Seven quantum particles joined as a network of 13 bonds: bounds from springs

Seven distinguishable particles of mass 1 move in the two-dimensional continuum at zero total momentum. They are bonded along 15, 16, 17, 24, 26, 27, 34, 36, 37, 45, 56, 57, 67, and H = Σpᵢ²/2mᵢ + Σ_bonds v(r), with ħ = 1. Bound the ground-state energy E for v = −1/r and v = r⁴.

Bounds are rounded outwards (lower ones down, upper ones up), and the constants in their formulas in the safe direction. Percentages come from the printed numbers.

If the kinetic energy is at least Σap², with each p conjugate to its bond, then E is at least the sum of the lowest levels e(a) of ap² + v. The naive split divides each particle's 1/2m equally among its bonds. Any springs kr²/2 on the bonds give a split that wastes nothing: if their ground state has ⟨r²⟩ = D on a bond, then a = kD²/2 and p = Σₗ⟨rₗ·r⟩pₗ/⟨r²⟩ (optimized Hall–Post). In the tables D, a and e are rounded down in turn, and sums count each bond of a row. For k = 1 the normal modes' z = ω² solve (z − 3)(z − 6)(z⁴ − 17z³ + 103z² − 263z + 238) = 0, and are 2.22, 3, 3.41, 4.72, 6, 6.64, so Σω = ΣD ≈ 12.27.
bonds | naive a | D | a
15 | 1/6 + 1/8 = 7/24 | 0.96157 | 0.46230
16, 17 | 1/6 + 1/10 = 4/15 | 0.93275 | 0.43501
24, 34 | 1/6 + 1/6 = 1/3 | 1.03762 | 0.53832
26, 27, 36, 37 | 1/6 + 1/10 = 4/15 | 0.94852 | 0.44984
45 | 1/6 + 1/8 = 7/24 | 1.00467 | 0.50468
56, 57 | 1/8 + 1/10 = 9/40 | 0.87632 | 0.38396
67 | 1/10 + 1/10 = 1/5 | 0.81649 | 0.33332

For v = −1/r, scaling gives e(a) = −1/a. The best springs obey k ∝ 1/D^(3/2), solved by iteration (0.06 s) and rounded.
bond | naive e | e at k = 1 | tuned k | D | a | e
15 | −3.429 | −2.164 | 0.72 | 1.1056 | 0.4400 | −2.273
16 (×2) | −3.750 | −2.299 | 0.78 | 1.0529 | 0.4323 | −2.314
24 (×2) | −3.000 | −1.858 | 0.53 | 1.3637 | 0.4928 | −2.030
26 (×4) | −3.750 | −2.224 | 0.7 | 1.1298 | 0.4467 | −2.239
45 | −3.429 | −1.982 | 0.58 | 1.2792 | 0.4745 | −2.108
56 (×2) | −4.445 | −2.605 | 0.87 | 0.9774 | 0.4155 | −2.407
67 | −5.000 | −3.001 | 1 | 0.8899 | 0.3959 | −2.526
Summing over bonds gives E ≥ −49.248 (naive), −29.567 (k = 1) and −29.365 (tuned k). Parabolas α + 2 kr²/2 that touch v lie above it, so envelope theory gives Σα + Σω ≤ −22.018 + 10.381 × √2, and E ≤ −7.337. A Gaussian with variances sD has ⟨H⟩ ≤ 2.5952/s − 15.469/√s, so E ≤ −23.051 at s = 0.113. Write it as exp(−ρ²/4s). Any function of this hyperradius ρ sees at most −0.86507∇² − 50.153/ρ in 12 dimensions, the operator that reproduces those terms, so E ≤ −24.030.
Thus −29.365 ≤ E ≤ −24.030. Relative to the best upper bound, the three splits fall short by 105%, 23% and 22%, and the envelope misses by 69%. Tuning the springs closes 4% of the gap left at k = 1.

For v = r⁴, scaling gives e(a) ≥ 2.34482 a^(2/3). The best springs obey k ∝ D, solved by iteration (0.06 s) and rounded.
bond | naive e | e at k = 1 | tuned k | D | a | e
15 | 1.031 | 1.40192 | 0.95 | 0.99562 | 0.47084 | 1.41913
16 (×2) | 0.971 | 1.34619 | 0.93 | 0.97118 | 0.43858 | 1.35355
24 (×2) | 1.127 | 1.55168 | 1 | 1.04758 | 0.54871 | 1.57158
26 (×4) | 0.971 | 1.37662 | 0.94 | 0.98035 | 0.45171 | 1.38043
45 | 1.031 | 1.48634 | 0.98 | 1.02293 | 0.51272 | 1.50209
56 (×2) | 0.867 | 1.23870 | 0.88 | 0.92072 | 0.37299 | 1.21499
67 | 0.801 | 1.12724 | 0.83 | 0.86467 | 0.31027 | 1.07465
Summing over bonds gives E ≥ 12.677 (naive), 17.79512 (k = 1) and 17.79783 (tuned k). Parabolas α + 2.59 kr²/2 that touch v lie below it, so envelope theory gives Σα + Σω ≥ −4.765 + 11.874 × √2.59, and E ≥ 14.344. A Gaussian with variances sD has ⟨H⟩ ≤ 2.9686/s + 99.252 s², so E ≤ 18.074 at s = 0.246. Functions of its hyperradius see at most −0.98954∇² + 0.59079 ρ⁴ in 12 dimensions, so E ≤ 17.990.
Thus 17.79783 ≤ E ≤ 17.990. Relative to the best upper bound, the three splits fall short by 30%, 1.1% and 1.1%, and the envelope misses by 20%. Tuning the springs closes 1% of the gap left at k = 1.